Testing the harmonic approximation for a well between two plateaus

(a) A particle on the line has H = −d²/dx² + V with V = 2 tanh⁴x + (1/2) tanh³x + 4 tanh²x (ħ²/2m = 1). E₀ is its lowest energy. Let C be the estimate of E₀ from the harmonic approximation at the minimum of V. Prove or refute the claim E₀ ≥ C.
(b) As in (a), with V = 2 tanh⁴x + (1/2) tanh³x + 8 tanh²x.
(c) As in (a), with V = 2 tanh⁴x + (1/2) tanh³x + 60 tanh²x.

Bounds are rounded outwards (lower ones down, upper ones up), and in the proof C is rounded towards E₀. Gaps and percentages come from the rounded numbers as printed.

(a) Put t = tanh x ∈ (−1, 1), so that t′ = 1 − t² and V = 2t⁴ + t³/2 + 4t², which tends to 11/2 on the left and 13/2 on the right.

V has its least value 0 at t = 0, where its second derivative in x is 8. So C = 2.

Take ψ = φ = sech²x, so that ψ′/φ = −2t. Averaging over the normalized φ², (n + 4)⟨tⁿ⁺¹⟩ = n⟨tⁿ⁻¹⟩, so ⟨t²⟩ = 1/5, ⟨t³⟩ = 0 and ⟨t⁴⟩ = 3/35. Then
  kinetic = ⟨4t²⟩ = 4/5
  potential = ⟨2t⁴ + t³/2 + 4t²⟩ = 6/35 + 4/5 = 34/35
and E₀ ≤ 4/5 + 34/35 = 62/35 < 1.772. That is less than C, so the claim is false.

A valid lower bound. For real W(x), integrating ‖ψ′ + Wψ‖² by parts gives H = A†A + U, with A = d/dx + W and U = V + W′ − W². As A†A ≥ 0, E₀ ≥ inf U, and a number lies under U if the difference can be written with no negative term. With W = bt³ + at, U = −b²t⁶ + (−2ab − 3b + 2)t⁴ + t³/2 + (−a² − a + 3b + 4)t² + a, and inf U is largest near a = 1.70 and b = 0.246. For W = t³/4 + 27t/16,
  W′ = −3t⁴/4 − 15t²/16 + 27/16 and W² = t⁶/16 + 27t⁴/32 + 729t²/256
  U = −t⁶/16 + 13t⁴/32 + t³/2 + 55t²/256 + 27/16
  U − 27/16 = −t⁶/16 + 13t⁴/32 + t³/2 + 55t²/256 = (16/55)t²(t + 55/64)² + (1/16)t⁴(t + 1)(1 − t) + 93t⁴/1760 ≥ 0
so E₀ ≥ 27/16 > 1.687.

So 1.687 ≤ E₀ ≤ 1.772, a gap of 4.8% of the zero-point energy. Numerically (uncertified) E₀ ≈ 1.7641. On the same scale the lower bound misses it by 4.4%, and the upper by 0.45%. C = 2 lies above the numerical E₀ by 13% of that scale.

(b) Put t = tanh x ∈ (−1, 1), so that t′ = 1 − t² and V = 2t⁴ + t³/2 + 8t², which tends to 19/2 on the left and 21/2 on the right.

V has its least value 0 at t = 0, where its second derivative in x is 16. So C = √8 = 2√2 > 2.828.

Take ψ = φ = (sech x)^(5/2), so that ψ′/φ = −5t/2. Averaging over the normalized φ², (n + 5)⟨tⁿ⁺¹⟩ = n⟨tⁿ⁻¹⟩, so ⟨t²⟩ = 1/6, ⟨t³⟩ = 0 and ⟨t⁴⟩ = 1/16. Then
  kinetic = ⟨25t²/4⟩ = 25/24
  potential = ⟨2t⁴ + t³/2 + 8t²⟩ = 1/8 + 4/3 = 35/24
and E₀ ≤ 25/24 + 35/24 = 5/2 = 2.5. That is less than C, so the claim is false.

A valid lower bound. With W = bt³ + at, U = −b²t⁶ + (−2ab − 3b + 2)t⁴ + t³/2 + (−a² − a + 3b + 8)t² + a, and inf U is largest near a = 2.45 and b = 0.198. For W = t³/5 + 49t/20,
  W′ = −3t⁴/5 − 37t²/20 + 49/20 and W² = t⁶/25 + 49t⁴/50 + 2401t²/400
  U = −t⁶/25 + 21t⁴/50 + t³/2 + 59t²/400 + 49/20
  U − 61/25 = (t + 2/3)²[(289/9675)(t − 43/204)² + t²(t + 1)(7/75 − t/25) + 4711t²/19350] + (31t/8100 + 343/36450) ≥ 0
so E₀ ≥ 61/25 = 2.44.

So 2.440 ≤ E₀ ≤ 2.500, a gap of 2.4% of the zero-point energy. Numerically (uncertified) E₀ ≈ 2.4966. On the same scale the lower bound misses it by 2.3%, and the upper by 0.14%. C ≈ 2.8284 lies above the numerical E₀ by 13% of that scale.

(c) Put t = tanh x ∈ (−1, 1), so that t′ = 1 − t² and V = 2t⁴ + t³/2 + 60t², which tends to 123/2 on the left and 125/2 on the right.

V has its least value 0 at t = 0, where its second derivative in x is 120. So C = √60 = 2√15 > 7.7459.

Take ψ = φ = sech⁷x, so that ψ′/φ = −7t. Averaging over the normalized φ², (n + 14)⟨tⁿ⁺¹⟩ = n⟨tⁿ⁻¹⟩, so ⟨t²⟩ = 1/15, ⟨t³⟩ = 0 and ⟨t⁴⟩ = 1/85. Then
  kinetic = ⟨49t²⟩ = 49/15
  potential = ⟨2t⁴ + t³/2 + 60t²⟩ = 2/85 + 4 = 342/85
and E₀ ≤ 49/15 + 342/85 = 1859/255 < 7.2902. That is less than C, so the claim is false.

A valid lower bound. With W = bt³ + at, U = −b²t⁶ + (−2ab − 3b + 2)t⁴ + t³/2 + (−a² − a + 3b + 60)t² + a, and inf U is largest near a = 7.27 and b = 0.0794. For W = 2t³/25 + 727t/100,
  W′ = −6t⁴/25 − 703t²/100 + 727/100 and W² = 4t⁶/625 + 727t⁴/625 + 528529t²/10000
  U = −4t⁶/625 + 373t⁴/625 + t³/2 + 1171t²/10000 + 727/100
  U − 727/100 = (625/1171)t²(t + 1171/2500)² + (4/625)t⁴(t + 1)(1 − t) + 41474t⁴/731875 ≥ 0
so E₀ ≥ 727/100 = 7.27.

So 7.2700 ≤ E₀ ≤ 7.2902, a gap of 0.28% of the zero-point energy. Numerically (uncertified) E₀ ≈ 7.28398. On the same scale the lower bound misses it by 0.19%, and the upper by 0.085%. C ≈ 7.74597 lies above the numerical E₀ by 6.3% of that scale.